Building the Kantorovich potential of six electrons on 11 sites of a square lattice

A finite lattice model has six electrons, at most one per site. The sites are A (1,0), B (1,1), C (2,1), D (2,2), E (3,2), F (4,2), G (0,3), H (1,3), J (2,3), K (3,3), L (4,3):

    A
    B C
      D E F
  G H J K L

The Coulomb pair energy 36/r is rounded to w = 36, 25, 18, 16, 13, 12, 11, 10, 9, 9, 8 at squared distances r² = 1, 2, 4, 5, 8, 9, 10, 13, 16, 17, 18. The mean occupations are ρ = A 0.4, B 0.25, C 0.5, D 0.75, E 0.7, F 0.35, G 0.75, H 0.55, J 0.6, K 0.45, L 0.7. A plan is a mixture of configurations (lists of occupied sites) with these means, and V is the least mean repulsion of any plan. No quantum state with these occupations has less.

The pair energies are
   B  C  D  E  F  G  H  J  K  L
A 36 25 16 13 10 11 12 11 10  8
B    36 25 16 11 16 18 16 13 10
C       36 25 16 13 16 18 16 13
D          36 18 16 25 36 25 16
E             36 11 16 25 36 25
F                 9 11 16 25 36
G                   36 18 12  9
H                      36 18 12
J                         36 18
K                            36

Given any potential u on the sites, call a configuration's repulsion minus its sum of u its net energy. If c is the lowest of the 462 net energies, averaging gives V ≥ c + Σ u_i ρ_i. Start from the Fermi–Amaldi potential, 5/6 of Σ_{j≠i} w_ij ρ_j, rounded: u = A 65, B 92, C 96, D 110, E 106, F 94, G 67, H 97, J 108, K 111, L 79. The lowest is BCFGJK, with c = 271 − 92 − 96 − 94 − 67 − 108 − 111 = −297, so V ≥ −297 + 560.25 = 263.25.

If every lowest configuration has at most k electrons in a set S, but ρ(S) > k, raising u on S by δ gains δ(ρ(S) − k), until a fuller configuration ties. Each step scans many sets for an S with a large gain. It lists the configurations that are lowest, then one that ties with them soonest and its present net energy.
1. S = CDEGHJKL has ρ = 5 but gets 4 from BCFGJK. CDFGHK has 5 there, at 292 − 96 − 110 − 94 − 67 − 97 − 111 = −283, so δ = 14. Now u = (65, 92, 110, 124, 120, 94, 81, 111, 122, 125, 93), c = −353, V ≥ 277.25.
2. S = DEFL has ρ = 2.5 but gets at most 2 from BCFGJK, CDFGHK. BDFHKL has 3 there, at 299 − 92 − 124 − 94 − 111 − 125 − 93 = −340, so δ = 13. Now u = (65, 92, 110, 137, 133, 107, 81, 111, 122, 125, 106), c = −379, V ≥ 283.75.
3. S = AEFGHJKL has ρ = 4.5 but gets 4 from BDFHKL, CDFGHK. ADEGJL has 5 there, at 269 − 65 − 137 − 133 − 81 − 122 − 106 = −375, so δ = 4. Now u = (69, 92, 110, 137, 137, 111, 85, 115, 126, 129, 110), c = −395, V ≥ 285.75.
4. S = BCEJK has ρ = 2.5 but gets 2 from ADEGJL, BDFHKL, CDFGHK. ACEGJL has 3 there, at 243 − 69 − 110 − 137 − 85 − 126 − 110 = −394, so δ = 1. Now u = (69, 93, 111, 137, 138, 111, 85, 115, 127, 130, 110), c = −397, V ≥ 286.25.
5. S = JK has ρ = 1.05 but gets 1 from ACEGJL, ACEHJL, ADEGJL, BDEGJL, BDFHKL, CDFGHK. BDFGJK has 2 there, at 292 − 93 − 137 − 111 − 85 − 127 − 130 = −391, so δ = 6. Now u = (69, 93, 111, 137, 138, 111, 85, 115, 133, 136, 110), c = −403, V ≥ 286.55.
6. S = EK has ρ = 1.15 but gets 1 from ACEGJL, ACEHJL, ADEGJL, BDEGJL, BDFGJK, BDFHKL, CDFGHK, CDFGJK. BDEHKL has 2 there, at 327 − 93 − 137 − 138 − 115 − 136 − 110 = −402, so δ = 1. Now u = (69, 93, 111, 137, 139, 111, 85, 115, 133, 137, 110), c = −404, V ≥ 286.7.
7. S = EFGHL has ρ = 3.05 but gets at most 3 from ACEGJL, ACEHJL, ADEGJL, BDEGJL, BDEHKL, BDFGJK, BDFHKL, CDFGHK, CDFGJK, CEFGJK, CEGJKL. CEGHKL has 4 there, at 294 − 111 − 139 − 85 − 115 − 137 − 110 = −403, so δ = 1. Now u = (69, 93, 111, 137, 140, 112, 86, 116, 133, 137, 111), c = −407, V ≥ 286.75.

The lowest configurations can now be mixed into ρ, and such a plan attains the bound:
probability | configuration | repulsion | sum of u
0.25 | ADEGJL | 269 | 676
0.25 | CDFGHK | 292 | 699
0.15 | ACEHJL | 273 | 680
0.15 | BDEGJL | 293 | 700
0.05 | BDEHKL | 327 | 734
0.05 | BDFHKL | 299 | 706
0.05 | CEFGJK | 312 | 719
0.05 | CEGHKL | 294 | 701
Hence V = 0.25·269 + 0.25·292 + 0.15·273 + 0.15·293 + 0.05·327 + 0.05·299 + 0.05·312 + 0.05·294 = 286.75, which is 48.94 below the mean field, Σ_{i<j} w_ij ρ_i ρ_j = 335.69. Relative to that 48.94, the gap was 48% initially, 6.1% after step 2, 1.0% after step 4 and 0.10% after step 6.

An error in the potential leaves the bound valid, at this price:
change | a lowest configuration | change in c | change in Σ u_i ρ_i | loss
u_D + 5 | ADEGJL | −5 | 3.75 | 1.25
u_D − 5 | ACEGJL | 0 | −3.75 | 3.75
u_E + 5 | ACEGJL | −5 | 3.5 | 1.5
u_E − 5 | BDFHKL | 0 | −3.5 | 3.5
u_J + 5 | ACEGJL | −5 | 3 | 2
u_J − 5 | BDEHKL | 0 | −3 | 3
u_C + 5 | ACEGJL | −5 | 2.5 | 2.5
u_C − 5 | ADEGJL | 0 | −2.5 | 2.5